Casimir bounds for Mn₉Fe₃ as a 12-site fragment of the face-centred cubic lattice

Sites 1, 2, 3, 4, 7, 8, 9, 10, 12 are Mn²⁺ (s = 5/2); sites 5, 6, 11 are Fe³⁺ (s = 5/2). H = Σ J Sᵢ·Sⱼ over 18 bonds (model values, cm⁻¹):
J = 10 on 3–6, 4–5, 4–6, 5–7, 6–7, 6–8, 6–9, 8–11, 9–11
J = 6 on 1–2, 1–3, 2–3, 4–7, 7–9, 7–10, 8–9, 9–12, 10–12
Bound E₀, the lowest of its 2.2×10⁹ energies, by splitting H into solvable pieces.

Bounds are rounded outwards (lower ones down, upper ones up). Gaps, the slack and its shares come from the printed numbers.

If H is a sum of pieces, E₀ is at least the sum of their lowest eigenvalues. S(A) sums the spins on the sites A, so S(A)² = Σ s(s+1) + 2Σ Sᵢ·Sⱼ. Two such spins of sizes a and b, coupled to c (written a ⊗ b → c), have S(A)·S(B) = [c(c+1) − a(a+1) − b(b+1)]/2. Images are under the 4 symmetries generated by (4 8)(5 11)(7 9)(10 12) and (1 2).

Minimizing each bond, E₀ ≥ −9×6×(5/2)×(5/2 + 1) − 9×10×(5/2)×(5/2 + 1) = −1260. That would need S₆·S(3,4,7,8,9) = −5×8.75 = −43.75, below its minimum −33.75.

A star is a site with some of its neighbours. A linear program shares the couplings among stars:
  7 S₆·S(3,4,7,8,9) ≥ −7×(5/2)×(25/2 + 1) = −236.25
  3 S₇·S(4,5,6,9,10) ≥ −3×(5/2)×(25/2 + 1) = −101.25; likewise S₉·S(6,7,8,11,12)
  3 S₃·S(1,2,6) ≥ −3×(5/2)×(15/2 + 1) = −63.75
  3 S₄·S(5,6,7) ≥ −3×(5/2)×(15/2 + 1) = −63.75; likewise S₈·S(6,9,11)
  3 S₁·S(2,3) ≥ −3×(5/2)×(5 + 1) = −45; likewise S₂·S(1,3)
  7 S₅·S(4,7) ≥ −7×(5/2)×(5 + 1) = −105; likewise S₁₁·S(8,9)
  3 S₁₀·S(7,12) ≥ −3×(5/2)×(5 + 1) = −45; likewise S₁₂·S(9,10)
Pairs in several pieces get their full J: 2×3 = 6 on 1–2, 1–3, 4–7, 7–9, 7–10, 10–12; 7 + 3 = 10 on 3–6, 4–5, 4–6, 5–7, 6–7 (and pairs equivalent by symmetry). So E₀ ≥ −236.25 − 2×101.25 − 63.75 − 2×63.75 − 2×45 − 2×105 − 2×45 = −1020. No weights do better: ⟨Sᵢ·Sⱼ⟩ = −7.5 on 1–2, 1–3, 2–3, 4–5, 4–6, 5–7, 6–8, 7–9, 8–11, 9–11; −6.25 on 3–6, 4–7, 6–7, 6–9, 7–10, 8–9, 9–12; −8.75 on 10–12 obeys all such inequalities at this energy. But it makes S(1,2,3)² = 26.25 + 2×(−3×7.5) = −18.75, below its minimum 0.75.

Adding triangles:
  4 S₆·S(3,4,7,8,9) ≥ −4×(5/2)×(25/2 + 1) = −135
  6 S₆·S(3,4,8) ≥ −6×(5/2)×(15/2 + 1) = −127.5
  3 S(1,2,3)² ≥ 3×(1/2)×(3/2) = 2.25
  3 S(4,5,7)² ≥ 3×(1/2)×(3/2) = 2.25; likewise S(8,9,11)²
  4 S₅·S(4,7) ≥ −4×(5/2)×(5 + 1) = −60; likewise S₁₁·S(8,9)
  3 S(6,7,9)² ≥ 3×(1/2)×(3/2) = 2.25
  3 S₁₀·S(7,12) ≥ −3×(5/2)×(5 + 1) = −45; likewise S₁₂·S(9,10)
  3 S₇·S₁₀ ≥ −3×(5/2)×(5/2 + 1) = −26.25; likewise S₉·S₁₂
Pairs in several pieces get their full J: 6 + 4 = 10 on 3–6, 4–5, 4–6, 5–7, 6–7; 2×3 = 6 on 7–10, 10–12 (and pairs equivalent by symmetry). Subtract the squares' s(s+1) terms, 36×8.75 = 315. So E₀ ≥ −135 − 127.5 + 2.25 + 2×2.25 − 2×60 + 2.25 − 2×45 − 2×26.25 − 315 = −831. Bicliques such as S(4,7)·S(5,6) gain nothing.

S(A)², S(B)² and S(A)·S(B) commute, so mixed pieces are solvable too, bonded or not:
  10 S₆·S(3,4,7,8,9) + 1.2 S(3,4,7,8,9)² is least at 5/2 ⊗ 19/2 → 7: 10×(−26.25) + 1.2×99.75 = −142.8
  3 S(1,2,3)² ≥ 3×(1/2)×(3/2) = 2.25
  −2.4 S₄·S(7,9) + 1.5 S(7,9)² is least at 5/2 ⊗ 2 → 9/2: −2.4×5 + 1.5×6 = −3 [2 images]
  10 S₅·S(4,7) + 3 S(4,7)² is least at 5/2 ⊗ 4 → 3/2: 10×(−12.5) + 3×20 = −65 [2 images]
  −1.2 S₇·S(9,12) + 1.5 S(9,12)² is least at 5/2 ⊗ 1 → 7/2: −1.2×2.5 + 1.5×2 = 0 [2 images]
  3 S₁₀·S(7,12) + 0.6 S(7,12)² is least at 5/2 ⊗ 5 → 5/2: 3×(−15) + 0.6×30 = −27 [2 images]
  −2.4 S₃·S₄ ≥ −2.4×(5/2)×(5/2) = −15; likewise S₃·S₈
  −2.4 S₃·S₇ ≥ −2.4×(5/2)×(5/2) = −15; likewise S₃·S₉
  −2.4 S₄·S₈ ≥ −2.4×(5/2)×(5/2) = −15
Pairs in several pieces get their full J: 2.4 − 2.4 = 0 on 3–4, 3–7, 4–8, 4–9; 6 + 2.4 − 2.4 = 6 on 4–7; 2×3 + 2.4 − 2×1.2 = 6 on 7–9; 2×3 = 6 on 7–10, 10–12; 1.2 − 1.2 = 0 on 7–12 (and pairs equivalent by symmetry). Subtract the squares' s(s+1) terms, 41.4×8.75 = 362.25. So E₀ ≥ −142.8 + 2.25 − 2×3 − 2×65 − 2×27 − 2×15 − 2×15 − 15 − 362.25 = −767.8.

Any state's mean energy bounds E₀ from above. A collinear state with 3, 4, 7, 8, 9 down frustrates 1–2, 4–7, 7–9, 8–9, 10–12 and gives −9×62.5 − 4×37.5 + 5×37.5 = −525. In a coupled state Sᵢ acts as gᵢS(A) (projection theorem), with g = 1 at first. Joining A to B adds the energy K times the product S(A)·S(B), where K = Σ J gᵢgⱼ over the bonds between them:
  Align S(4,7) to 5: g = 1/2, inner bonds 6×6.25 = 37.5.
  Align S(8,9) to 5: g = 1/2, inner bonds 6×6.25 = 37.5.
  S₁ with S₂, 5/2 ⊗ 5/2 → 2: product (6 − 8.75 − 8.75)/2 = −5.75, K = 6, energy −34.5; g scales by 1/2 and 1/2.
  S₁₀ with S₁₂, 5/2 ⊗ 5/2 → 2: product (6 − 8.75 − 8.75)/2 = −5.75, K = 6, energy −34.5; g scales by 1/2 and 1/2.
  S(4,7) with S₅, 5 ⊗ 5/2 → 5/2: product (8.75 − 30 − 8.75)/2 = −15, K = 2×10×(1/2) = 10, energy −150; g scales by (30 − 15)/8.75 = 12/7 and −5/7.
  S(1,2) with S₆, 2 ⊗ 5/2 → 9/2: product (24.75 − 6 − 8.75)/2 = 5, K = 0, energy 0; g scales by (6 + 5)/24.75 = 4/9 and 5/9.
  S(8,9) with S₁₁, 5 ⊗ 5/2 → 5/2: product (8.75 − 30 − 8.75)/2 = −15, K = 2×10×(1/2) = 10, energy −150; g scales by (30 − 15)/8.75 = 12/7 and −5/7.
  S₃ with S(4,5,7), 5/2 ⊗ 5/2 → 5: product (30 − 8.75 − 8.75)/2 = 6.25, K = 0, energy 0; g scales by 1/2 and 1/2.
  S(3,4,5,7) with S(8,9,11), 5 ⊗ 5/2 → 15/2: product (63.75 − 30 − 8.75)/2 = 12.5, K = 6×(3/7)×(6/7) = 108/49, energy 1350/49; g scales by (30 + 12.5)/63.75 = 2/3 and 1/3.
  S(1,2,6) with S(10,12), 9/2 ⊗ 2 → 13/2: product (48.75 − 24.75 − 6)/2 = 9, K = 0, energy 0; g scales by (24.75 + 9)/48.75 = 9/13 and 4/13.
  S(1,2,6,10,12) with S(3,4,5,7,8,9,11), 13/2 ⊗ 15/2 → 1: product (2 − 48.75 − 63.75)/2 = −55.25, K = 2×6×(2/13)×(1/3) + 10×(1/3)×(5/13) + 4×10×(2/7)×(5/13) + 2×6×(2/13)×(2/7) = 266/39, energy −2261/6.
So E₀ ≤ 2×37.5 − 2×34.5 − 2×150 + 1350/49 − 2261/6 < −643.28, with S = 1.

method | certified E₀ | relative gap to −706.97
18 bonds | ≥ −1260.00 | 78%
+ 96 stars | ≥ −1020.00 | 44%
+ 6 triangles | ≥ −831.00 | 18%
+ 5 bicliques | ≥ −831.00 | 18%
15 pieces as above | ≥ −767.80 | 8.6%
best mixed pieces found on pairs, ≤ 6 connected sites, stars or bicliques (0.5 s) | ≥ −753.13 | 6.5%
SDP, ⟨O†O⟩ ≥ 0 for O linear in the spins (32 moments, <0.1 s) | ≥ −854.51 | 21%
SDP, O quadratic (891 moments, 1 s) | ≥ −713.86 | 0.97%
collinear | ≤ −525.00 | 26%
coupled | ≤ −643.28 | 9.0%
matrix-product state (80 multiplets kept, S = 0, 4 s) | ≤ −706.97 | 0

Uncertified ⟨Sᵢ·Sⱼ⟩, averaged over images, in the matrix-product state (coupled state in brackets): −5.75 (−5.75) on 1–2, −3.19 (−2.83) on 1–3, −6.70 (−7.08) on 3–6, −6.90 (−7.50) on 4–5, −6.75 (−6.07) on 4–6, 3.36 (6.25) on 4–7, −6.19 (−7.50) on 5–7, −3.60 (−6.07) on 6–7, −2.79 (4.59) on 7–9, −6.82 (−2.43) on 7–10, −6.74 (−5.75) on 10–12. The last split's slack, −706.97 + 767.8 = 60.83, divides among its pieces by how far their means in that state (from unrounded correlations) exceed their minima:
piece | mean | minimum | share with images
−2.4 S₃·S₇ | −7.4 | −15 | 25%
10 S₅·S(4,7) + 3 S(4,7)² | −58.2 | −65 | 22%
−2.4 S₄·S(7,9) + 1.5 S(7,9)² | 2.2 | −3 | 17%
−1.2 S₇·S(9,12) + 1.5 S(9,12)² | 4.2 | 0 | 14%
3 S(1,2,3)² | 6.0 | 2.25 | 6%
3 S₁₀·S(7,12) + 0.6 S(7,12)² | −25.2 | −27 | 6%
−2.4 S₃·S₄ | −13.8 | −15 | 4%
10 S₆·S(3,4,7,8,9) + 1.2 S(3,4,7,8,9)² | −140.6 | −142.8 | 4%
−2.4 S₄·S₈ | −13.7 | −15 | 2%